Cutting a C₂₄H₁₆ hydrocarbon with five hexagons into fragments: lower bounds in the Hubbard model

The molecule is C₂₄H₁₆, with the SMILES C=C1C=CC2=C3C(=CC=C2)C=C2C=C(C4=CC=CC=C4)C=CC2=C13. Its 24 carbons, numbered in that order, have one π orbital each, and the 28 bonds are 1–2–…–10, 11–12–…–20, 21–22–23–24, 2–24, 5–10, 6–24, 7–11, 12–23, 14–21 and 15–20. The Hamiltonian is H = −t Σ hᵢⱼ + U Σ nᵢ↑nᵢ↓, where hᵢⱼ = Σσ (c†ᵢσ cⱼσ + h.c.) hops along a bond. Here t = 1 and U = 3, so energies are in units of t.

We bound E₀, the lowest energy of this finite lattice model with 24 π electrons, using interacting pieces of at most six atoms.

Bounds are rounded outwards (lower ones down, upper ones up), unless marked “about”. Gaps and percentages come from the printed numbers.

From above, the best determinant found, which breaks spin symmetry with |n↑ − n↓| up to 0.81, gives −16.248 and a matrix-product state of bond dimension 300 gives E₀ ≤ −18.782, with a hopping energy of −29.4. For a lower bound, put xᵢ = nᵢ − 1 and qᵢ = xᵢ²/2. Since Σxᵢ = 0, the on-site terms equal 3Σqᵢ. If H is cut into pieces, E₀ is at least the sum of their lowest eigenvalues, each taken over all electron numbers N and spins S (Anderson's bound).

Start with the stars (an atom and its neighbours). A piece that lies inside a larger one is dropped. Each term is shared equally among those of the 23 pieces that contain it. Like pieces share a row.

piece | how many | N, S | energy ≥
−h₁₂ − (1/2)(h₂₃ + h₂,₂₄) + 3q₁ + q₂ + q₃ + (3/4)q₂₄ | 1 | 4, 1 | −1.6183
−(1/2)(h₂₃ + h₃₄) + q₂ + q₃ + q₄ | 5 | 3, 1/2 | −0.9101
−(1/2)(h₂,₂₄ + h₆,₂₄ + h₂₃,₂₄) + q₂ + (3/4)(q₆ + q₂₃ + q₂₄) | 2 | 4, 1 | −1.2667
−(1/2)(h₃₄ + h₄₅) + q₃ + q₄ + (3/4)q₅ | 7 | 3, 1/2 | −0.9389
−(1/2)(h₄₅ + h₅₆ + h₅,₁₀) + q₄ + q₁₀ + (3/4)(q₅ + q₆) | 5 | 4, 1 | −1.2426
−(1/2)(h₅₆ + h₆₇ + h₆,₂₄) + (3/4)(q₅ + q₆ + q₇ + q₂₄) | 1 | 4, 1 | −1.2903
−(1/2)(h₇,₁₁ + h₁₁,₁₂) + (3/4)(q₇ + q₁₂) + q₁₁ | 2 | 3, 1/2 | −0.9672

So E₀ ≥ −1.6183 − 5×0.9101 − 2×1.2667 − 7×0.9389 − 5×1.2426 − 1.2903 − 2×0.9672 = −24.7122. The pieces' ground states disagree: ⟨h₂₃⟩ is 0.79 in {1, 2, 3, 24} but 1.30 in {2, 3, 4} (the symmetry-averaged trial state has 0.83), and ⟨q₂₄⟩ is 0.063 in {1, 2, 3, 24} but 0.202 in {2, 6, 23, 24} (the trial state has 0.161). Moving a little of a term to the piece where it contributes the higher energy raises the sum.

The next table tunes the shares, then adds a free-electron piece that spans the whole graph (its minimum is −Σ|one-electron levels|), and then lets overlapping pieces trade terms Sᵢ·Sⱼ, xᵢxⱼ and longer hops that cancel in the sum. A linking piece is a bond that those rings miss, with its neighbours if that makes at most six.

pieces | how many | atoms in each | equal | tuned | free piece | trades | gap/hopping energy | seconds
bonds | 28 | 2 | −40.90 | −40.83 | −28.99 | −28.99 | 35% | 5.9
stars | 23 | 3–4 | −24.72 | −22.08 | −22.08 | −21.91 | 11% | 8.7
connected triples | 41 | 3 | −27.48 | −25.58 | −24.17 | −24.10 | 18% | 18
hexagons with linking pieces | 7 | 4–6 | −23.10 | −22.27 | −21.80 | −21.57 | 9.5% | 21
connected sets of four | 69 | 4 | −27.46 | −21.70 | −21.70 | −20.98 | 7.5% | 99
bonds with all their neighbours | 27 | 4–6 | −24.44 | −21.24 | −21.24 | −20.27 | 5.1% | 98

For the bonds with all their neighbours, the three steps remove 57%, 0% and 17% of the equal shares' gap. The connected sets of four end above the hexagons with linking pieces, although the latter have up to six atoms. Without the free piece, the tuned bonds do worse than simply dropping U, which gives about −33.15.

Here is a whole certificate on the hexagons with linking pieces, with the shares from the column “free piece” rounded. A piece's slack is its mean in the trial state less its bound.

piece | copies | N, S | energy ≥ | slack
−h₁₂ − 0.6h₂₃ − 0.7h₂,₂₄ + 3q₁ + 3.1q₂ − 0.1q₃ + 0.4q₂₄ | 1 | 4, 1 | −1.654 | 0.161
−0.4h₂₃ − h₃₄ − 0.8h₄₅ − 0.3h₅₆ − 0.1h₆,₂₄ − 0.1q₂ + 3.1q₃ + 3q₄ + 1.7q₅ + 0.8q₆ | 1 | 6, 0 | −1.867 | 0.340
−0.2(h₅₆ + h₆₇) − 0.7(h₅,₁₀ + h₇₈) − (h₈₉ + h₉,₁₀) + 1.3q₅ + 0.6q₆ + 1.5q₇ + 3(q₈ + q₉ + q₁₀) | 1 | 6, 0 | −2.683 | 0.362
−0.4(h₆₇ + h₆,₂₄) − 0.6(h₇,₁₁ + h₁₁,₁₂) − 0.2h₁₂,₂₃ − 0.5h₂₃,₂₄ + 1.6q₆ + 1.5q₇ + 3q₁₁ + 1.2q₁₂ + 0.8q₂₃ + 2.6q₂₄ | 1 | 6, 0 | −1.745 | 0.703
−0.6h₁₂,₁₃ − 0.4h₁₂,₂₃ − 0.5(h₁₃,₁₄ + h₁₄,₂₁) − 0.9h₂₁,₂₂ − 0.8h₂₂,₂₃ + 1.8q₁₂ + 2.8q₁₃ + 0.2q₁₄ + 2.7q₂₁ + 3q₂₂ + 2.2q₂₃ | 1 | 6, 0 | −2.579 | 0.486
−0.5(h₁₃,₁₄ + h₁₄,₂₁) − h₁₄,₁₅ − 0.6(h₁₅,₁₆ + h₁₅,₂₀) + 0.2(q₁₃ + q₁₆ + q₂₀) + 2.8q₁₄ + 3.1q₁₅ + 0.3q₂₁ | 1 | 6, 0 | −2.332 | 0.312
−0.4(h₁₅,₁₆ + h₁₅,₂₀) − (h₁₆,₁₇ + h₁₇,₁₈ + h₁₈,₁₉ + h₁₉,₂₀) − 0.1q₁₅ + 2.8(q₁₆ + q₂₀) + 3(q₁₇ + q₁₈ + q₁₉) | 1 | 6, 0 | −3.582 | 0.096
−0.3(h₂,₂₄ + h₅,₁₀ + h₇₈) − 0.2(h₄₅ + h₂₂,₂₃) − 0.5(h₅₆ + h₆,₂₄ + h₂₃,₂₄) − 0.4(h₆₇ + h₇,₁₁ + h₁₁,₁₂ + h₁₂,₁₃ + h₁₂,₂₃) − 0.1h₂₁,₂₂ | 1 | free | −5.434 | 0.634

So E₀ ≥ −1.654 − 1.867 − 2.683 − 1.745 − 2.579 − 2.332 − 3.582 − 5.434 = −21.876. The slacks add up to 3.094, which is this certificate's gap, and 23% of that lies in the piece on {6, 7, 11, 12, 23, 24}. The best entry in the table of all the cuts gives −20.27 ≤ E₀ ≤ −18.782.